Moment hierarchy for the spin-1/2 Heisenberg model on a four-coordinated trigonal net, J = (−1, 1)

Spins 1/2 sit on an infinite four-coordinated trigonal net. Its 3D cell has three sites (A1 to A3), and A2(−1,0,1) is A2 shifted by (−1,0,1) cells. Each cell's six bonds form two symmetry classes:
class 1, J₁ = −1: A1–A2(−1,0,1), A1–A3(−1,0,−1), A2–A3 (making chains)
class 2, J₂ = 1: A1–A2, A1–A3(0,1,0), A2–A3(0,1,−1) (making chains)
H = Σ J Sᵢ·Sⱼ counts each bond once, with ħ = 1. Bound the ground-state energy per site, e.

Bounds and proved ranges are rounded outwards (lower ends down, upper ends up), and a tiny safety margin can shift even round values. Gaps and percentages come from the printed numbers.

Let c₁, c₂ be the means of ⟨S·S⟩ over each class. Then e = −c₁ + c₂. Adding angular momenta shows −c₁ ≥ −1/4 on a bond and 2c₂ ≥ −1 on a two-arm star (A1, A2, A3(0,1,0)). Multiplying by 1 and 0.5 and summing gives e ≥ −0.7500.

Any state bounds e from above. These repeat a unit along the given cell vectors, perhaps with commuting or disjoint gates on top, so that interval arithmetic can evaluate them on the infinite lattice.
optimized unit | repeated by | e ≤
six unentangled spins | (1,0,0) (0,1,0) (0,0,2) | −0.5 + 10⁻⁶
six spins with 12 commuting gates exp(−iθSᶻSᶻ), one a bond, in local axes | (1,0,0) (0,1,0) (0,0,2) | −0.5776
two 12-site clusters | (1,2,0) (1,0,2) (1,0,−2) | −0.5738
one 12-site cluster joined by three 4-site gates | (1,2,0) (1,0,0) (0,0,2) | −0.5815

The matrix ⟨P†Q⟩ over any list of operators is positive semidefinite in every state. A ground state averaged over symmetries keeps its energy, so entries can be equated under translations and 6 point operations, and many vanish or coincide by spin symmetries and time reversal. Optimizing over the remaining entries, or moments, is a semidefinite program, whose dual certificate is verified in interval arithmetic. The list is centred on A1, with 1 included, and reach is the sum of an operator's sites' distances from the centre, in bonds. For example, with A1, A2(−1,0,1), A2 as sites 0 to 2, the matrix's real part, summed over components, includes
P \ Q | S₀ | S₁ | S₂ | iS₀×S₁ | iS₀×S₂
S₀ | 3/4 | c₁ | c₂ | −c₁ | −c₂
S₁ | c₁ | 3/4 | ⟨S₁·S₂⟩ | c₁ | 0
S₂ | c₂ | ⟨S₁·S₂⟩ | 3/4 | 0 | c₂
iS₀×S₁ | −c₁ | c₁ | 0 | 3/8 − (1/2)c₁ | (1/2)⟨S₁·S₂⟩
iS₀×S₂ | −c₂ | 0 | c₂ | (1/2)⟨S₁·S₂⟩ | 3/8 − (1/2)c₂

rung | operators added (how many) | moments | e ≥ | relative gap to −0.5815 | uncertified c₁, c₂ | seconds
1 | Sᵢ to reach 1 (5) | 6 | −1.5001 | 158% | 0.75, −0.75 | <0.1
2 | Sᵢ to reach 3 (53) | 130 | −1.5001 | 158% | 0.75, −0.75 | <0.1
3 | Sᵢ·Sⱼ on bonds to reach 3 (16) | 172 | −0.7913 | 36% | 0.24, −0.56 | <0.1
4 | Sᵢ×Sⱼ on bonds to reach 3 (16) | 256 | −0.6337 | 9.0% | 0.22, −0.42 | <0.1
5 | rank-2 SᵢSⱼ on bonds to reach 3 (16) | 256 | −0.6337 | 9.0% | 0.22, −0.42 | <0.1
6 | products of spins two steps apart to reach 2 (54) | 535 | −0.6187 | 6.4% | 0.21, −0.41 | 0.2
7 | three-spin products to reach 3 (72) | 1124 | −0.6153 | 5.8% | 0.21, −0.41 | 1
8 | Sᵢ to reach 4 (127); Sᵢ·Sⱼ on bonds to reach 8 (172); Sᵢ×Sⱼ on bonds to reach 5 (52); rank-2 SᵢSⱼ on bonds to reach 5 (52) | 4422 | −0.6061 | 4.2% | 0.20, −0.40 | 30
Rank 2 is the symmetric traceless part of the tensor product, and pairs two steps apart get all three products. Three-spin products live on connected triples, as Sᵢ(Sⱼ·Sₖ) and Sᵢ·(Sⱼ×Sₖ). The levels of a two-arm star require 2c₂ ≥ −1, but rungs 1, 2 and 3 have −1.50, −1.50 and −1.12. Rung 4 has −0.84.

Starting from rung 7's −0.6153, each group of operators is either dropped or extended by one shell, and the extensions' gains were used to choose rung 8:
operators | e ≥ if dropped | next reach (how many) | moments | e ≥ if extended
Sᵢ | −0.6300 | 4 (127) | 2196 | −0.6092
Sᵢ·Sⱼ on bonds | −0.6153 | 5 (52) | 1546 | −0.6152
Sᵢ×Sⱼ on bonds | −0.6257 | 5 (52) | 1968 | −0.6101
rank-2 SᵢSⱼ on bonds | −0.6153 | 5 (52) | 2390 | −0.6153
products of spins two steps apart | −0.6240 | not run | – | –
three-spin products | −0.6187 | 5 (120) | 2757 | −0.6141
Dropping Sᵢ costs most, 0.0147 or 43% of that rung's gap. Of the extensions that were run, that of Sᵢ gains most, 0.0061 or 18% of that rung's gap. Adding Sᵢ·Sⱼ on bonds gained 0.7088 at first, but none of that is lost by dropping them now.

Rung 8 raises the −0.7500 worked out above to −0.6061, with a separate certificate that isn't printed. So −0.6061 ≤ e ≤ −0.5815, which is 0.0815 to 0.1061 below the unentangled state's −0.5. Quantum Monte Carlo on 1080 sites at temperature 1/40 gives an uncertified −0.5892 ± 0.0001, 69% of the way from the lower bound to the upper. Minimizing and maximizing a mean under rung 7 and e ≤ −0.5815 bounds it too.
symmetry-averaged mean | rung 8, uncertified | best trial state | proved range
c₁ | 0.202 | 0.201 | 0.130 to 0.245
c₂ | −0.404 | −0.381 | −0.452 to −0.336
S·S on A1–A2(0,0,1) (2 steps) | 0.220 | not run | ≥ 0.107
S·S on A1–A3 (2 steps) | −0.214 | not run | −0.305 to −0.099
S·S on A1–A1(0,0,1) (3 steps) | −0.211 | not run | −0.355 to 0.018
S·S on A1–A1(1,0,0) (3 steps) | 0.195 | not run | ≥ 0.008
S·S on A1–A2(−1,0,0) (4 steps) | −0.194 | not run | not run

At other values of J₂, rung 7 and a state with commuting gates, its repeating unit and angles chosen afresh for each row, give these bounds, beside the rung's uncertified means:
J₂ | e ≥ | e ≤ | relative gap | c₁ | c₂ | S·S on A1–A2(0,0,1)
0.25 | −0.3290 | −0.3193 | 3.0% | 0.24 | −0.34 | 0.24
0.5 | −0.4187 | −0.3994 | 4.8% | 0.23 | −0.37 | 0.24
0.75 | −0.5148 | −0.4863 | 5.9% | 0.22 | −0.39 | 0.23
1.25 | −0.7191 | −0.6717 | 7.1% | 0.19 | −0.42 | 0.22
1.5 | −0.8251 | −0.7677 | 7.5% | 0.18 | −0.43 | 0.22
2 | −1.0418 | −0.9630 | 8.2% | 0.17 | −0.44 | 0.21